Completing the square for a quartic potential on the line

(a) A particle on the line has H = −d²/dx² + V with V = x⁴/4 + 9|x|³ + |x| (ħ²/2m = 1). E₀ is its lowest energy. Bound E₀ from below by factorizing H, and from above by a trial state.
(b) As in (a), with V = x⁴ + 9|x|³ + |x|.
(c) As in (a), with V = 4x⁴ + 9|x|³ + |x|.

Bounds are rounded outwards (lower ones down, upper ones up). Gaps, and the percentages by which bounds miss, come from the rounded numbers as printed.

(a) The ground state has no node, so work among even states. By symmetry all formulas are written for x > 0.

For real W(x), integrating ‖ψ′ + Wψ‖² by parts gives H = A†A + U, with A = d/dx + W and U = V + W′ − W² (W(0) = 0 leaves no boundary term). As A†A ≥ 0, E₀ ≥ inf U, and a number lies under U if the difference can be written with no negative term.

With W = ax, U = x⁴/4 + 9x³ − a²x² + x + a, and inf U is largest near a = 2.66. For W = 5x/2,
  W′ = 5/2 and W² = 25x²/4
  U = x⁴/4 + 9x³ − 25x²/4 + x + 5/2
  U − 39/16 = x⁴/4 + 9x³ − 25x²/4 + x + 1/16 = (x − 3/8)²(x²/4 + 147x/16 + 4/9) + 371x²/2304 + 127x/3072 ≥ 0
so E₀ ≥ 39/16 > 2.437.

With W = bx² + ax, U = (1/4 − b²)x⁴ + (9 − 2ab)x³ − a²x² + (2b + 1)x + a, and inf U is largest near a = 2.67 and b = 0.501. For W = x²/2 + 8x/3,
  W′ = x + 8/3 and W² = x⁴/4 + 8x³/3 + 64x²/9
  U = 19x³/3 − 64x²/9 + 2x + 8/3
  U − 8/3 = 19x³/3 − 64x²/9 + 2x = (19/3)x(x − 32/57)² + 2x/513 ≥ 0
so E₀ ≥ 8/3 > 2.666.

Upper bound. The mean energy of any trial state is at least E₀. The state ψ = e^(−a²x²/2) has ⟨xⁿ⁺²⟩/⟨xⁿ⟩ = (n + 1)/(2a²) and ⟨x⟩ = 1/(√π·a), and kinetic energy a²/2. So ⟨H⟩ = a²/2 + 3/(16a⁴) + 9/(√π·a³) + 1/(√π·a), which has a minimum near a = 1.77, and a = 7/4 gives E₀ ≤ 49/32 + 48/2401 + 576/(343√π) + 4/(7√π) < 2.822.

So 2.666 ≤ E₀ ≤ 2.822, a gap of 5.6% of the zero-point energy. Numerically (uncertified) E₀ ≈ 2.8104. On the same scale the lower bounds 2.437 and 2.666 miss it by 13% and 5.1%, and the upper by 0.41%. In the numerical state, and for the last W, ⟨A†A⟩ makes up 3% of E₀ − 8/3 and ⟨U − 8/3⟩ the other 97%.

(b) With W = ax, U = x⁴ + 9x³ − a²x² + x + a, and inf U is largest near a = 2.71. For W = 5x/2,
  W′ = 5/2 and W² = 25x²/4
  U = x⁴ + 9x³ − 25x²/4 + x + 5/2
  U − 99/40 = x⁴ + 9x³ − 25x²/4 + x + 1/40 = x(x − 1/3)²(x + 29/3) + (1/12)(x − 4/9)² + 83/9720 ≥ 0
so E₀ ≥ 99/40 = 2.475.

With W = bx² + ax, U = (1 − b²)x⁴ + (9 − 2ab)x³ − a²x² + (2b + 1)x + a, and inf U is largest near a = 2.71 and b = 0.583. For W = 7x²/10 + 27x/10,
  W′ = 7x/5 + 27/10 and W² = 49x⁴/100 + 189x³/50 + 729x²/100
  U = 51x⁴/100 + 261x³/50 − 729x²/100 + 12x/5 + 27/10
  U − 27/10 = 51x⁴/100 + 261x³/50 − 729x²/100 + 12x/5 = x(x − 2/3)²(51x/100 + 503/160) + (441/160)x(x − 38/63)² ≥ 0
so E₀ ≥ 27/10 = 2.7.

Upper bound. The state ψ = e^(−a²x²/2) has ⟨xⁿ⁺²⟩/⟨xⁿ⟩ = (n + 1)/(2a²) and ⟨x⟩ = 1/(√π·a), and kinetic energy a²/2. So ⟨H⟩ = a²/2 + 3/(4a⁴) + 9/(√π·a³) + 1/(√π·a), which has a minimum near a = 1.80, and a = 7/4 gives E₀ ≤ 49/32 + 192/2401 + 576/(343√π) + 4/(7√π) < 2.882.

So 2.700 ≤ E₀ ≤ 2.882, a gap of 6.4% of the zero-point energy. Numerically (uncertified) E₀ ≈ 2.8641. On the same scale the lower bounds 2.475 and 2.700 miss it by 14% and 5.7%, and the upper by 0.62%. In the numerical state, and for the last W, ⟨A†A⟩ makes up 1% of E₀ − 27/10 and ⟨U − 27/10⟩ the other 99%.

(c) With W = ax, U = 4x⁴ + 9x³ − a²x² + x + a, and inf U is largest near a = 2.87. For W = 3x,
  W′ = 3 and W² = 9x²
  U = 4x⁴ + 9x³ − 9x² + x + 3
  U − 41/16 = 4x⁴ + 9x³ − 9x² + x + 7/16 = x(x − 1/2)²(4x + 13) + 3(x − 3/8)² + 1/64 ≥ 0
so E₀ ≥ 41/16 > 2.562.

With W = bx² + ax, U = (4 − b²)x⁴ + (9 − 2ab)x³ − a²x² + (2b + 1)x + a, and inf U is largest near a = 2.86 and b = 0.772. For W = x² + 17x/6,
  W′ = 2x + 17/6 and W² = x⁴ + 17x³/3 + 289x²/36
  U = 3x⁴ + 10x³/3 − 289x²/36 + 3x + 17/6
  U − 17/6 = 3x⁴ + 10x³/3 − 289x²/36 + 3x = x(x − 2/3)²(3x + 479/96) + (75/32)x(x − 26/45)² ≥ 0
so E₀ ≥ 17/6 > 2.833.

Upper bound. The state ψ = e^(−a²x²/2) has ⟨xⁿ⁺²⟩/⟨xⁿ⟩ = (n + 1)/(2a²) and ⟨x⟩ = 1/(√π·a), and kinetic energy a²/2. So ⟨H⟩ = a²/2 + 3/a⁴ + 9/(√π·a³) + 1/(√π·a), which has a minimum near a = 1.88, and a = 11/6 gives E₀ ≤ 121/72 + 3888/14641 + 1944/(1331√π) + 6/(11√π) < 3.078.

So 2.833 ≤ E₀ ≤ 3.078, a gap of 8.0% of the zero-point energy. Numerically (uncertified) E₀ ≈ 3.0535. On the same scale the lower bounds 2.562 and 2.833 miss it by 16% and 7.2%, and the upper by 0.80%. In the numerical state, and for the last W, ⟨A†A⟩ makes up 1% of E₀ − 17/6 and ⟨U − 17/6⟩ the other 99%.